Rydberg blockade on a 10-site fragment of the face-centred cubic lattice, at detuning Δ = 2

Among 10 atoms, the blockaded pairs are 1–2, 1–3, 2–4, 2–5, 2–6, 2–7, 3–7, 4–5, 4–6, 4–8, 4–9, 5–7, 5–9, 6–7, 6–9, 7–9, 8–10, 9–10. No such pair may be doubly excited. In units of half the Rabi frequency, H = −Σ σˣᵢ − Δk on the allowed configurations, where k counts excited atoms and Δ = 2. Bound the lowest energy E₀.

Bounds, including those on Hψ/ψ, ⟨k⟩ and the cliques' levels, are rounded outwards (lower ones down, upper ones up). Widths come from the printed bounds.

Keeping the blockade only inside the cliques {1,3}, {2,6,7}, {4,5,9}, {8,10} enlarges the space, which can only lower the energy. Each clique is then a superatom whose drive grows as √size, with lowest level −(2 + √(4 + 4×3))/2 = −3 and −(2 + √(4 + 4×2))/2 > −2.733, so E₀ ≥ −2×3 − 2×2.733 = −11.466.

Off-diagonal elements are ≤ 0, so E₀ ≥ min Hψ/ψ for any ψ > 0 (Barta). The N(k) configurations with k excitations leave at most F(k) atoms free to be excited. Take ψ = 1.15ᵏ. Then Hψ/ψ (last column) is lowest for an excited set that leaves the most free:
k | N | such a set | its free atoms | F | −k/1.15 − 2k − 1.15F ≥
0 | 1 | {} | {1…10} | 10 | −11.5
1 | 10 | {1} | {4…10} | 7 | −10.92
2 | 27 | {1,8} | {5,6,7,9} | 4 | −10.34
3 | 24 | {1,5,6} | {8,10} | 2 | −10.91
4 | 6 | {1,4,7,10} | {} | 0 | −11.48
So this ψ gives E₀ ≥ −11.50. From above, ψ = 1.8ᵏ weights the rows by N×3.24ᵏ ≈ 1, 32.4, 283, 816, 661. The unrounded weights give ⟨k⟩ ≥ 3.1727, so E₀ ≤ −(2 + 2/1.8)⟨k⟩ ≤ −9.87.

Now let ψ be any function of k. Barta gives E₀ ≥ −10.98 if every ratio r(k) = ψ(k+1)/ψ(k) has F(k)r(k) ≤ 10.98 − 2k − k/r(k−1). Rounding each down:
  r(0) = 10.98/10 → 1.098
  r(1) = (10.98 − 2 − 1/1.098)/7 → 1.152
  r(2) = (10.98 − 4 − 2/1.152)/4 → 1.31
  r(3) = (10.98 − 6 − 3/1.31)/2 → 1.344
and finally 10.98 − 8 − 4/1.344 ≈ 0.0038 ≥ 0. This is a tridiagonal eigenproblem with squared off-diagonals (k+1)F(k) = 10, 14, 12, 8. Rayleigh's upper bound replaces F(k) by its mean (k+1)N(k+1)/N(k), giving 10, 2²×27/10 ≈ 10.8, 3²×24/27 ≈ 8.00, 4²×6/24 ≈ 4.00.

Barta's and Rayleigh's bounds, each optimized separately, with parameters counted after symmetry and widths relative to the 2.3212 that driving provably gains below −8:
  ψ(k), from the two tridiagonal eigenvalues (4 parameters): [−10.9770, −9.9197], 46%
  a factor per excited atom (3 parameters): [−11.4563, −10.3114], 49%
  × a function of k (6 parameters): [−10.9730, −10.3119], 28%
  × a factor per free atom (9 parameters): [−10.3589, −10.3196], 1.7%
  × second-neighbour pair factors (12 parameters): [−10.3296, −10.3204], 0.40%
  eigenvector (all 68 configurations): [−10.3213, −10.3212]

Eigenvectors also give E₀ ≥ −9.5267 at Δ = 1.75 and −11.1441 at 2.25. By concavity in Δ, the ground state's ⟨k⟩ lies between 4(10.3212 − 9.5267) = 3.178 and 4(11.1441 − 10.3212) = 3.2916. So a measurement finds one of the 6 maximum independent sets with probability ≥ ⟨k⟩ − 3 ≥ 0.178 (numerically 0.43).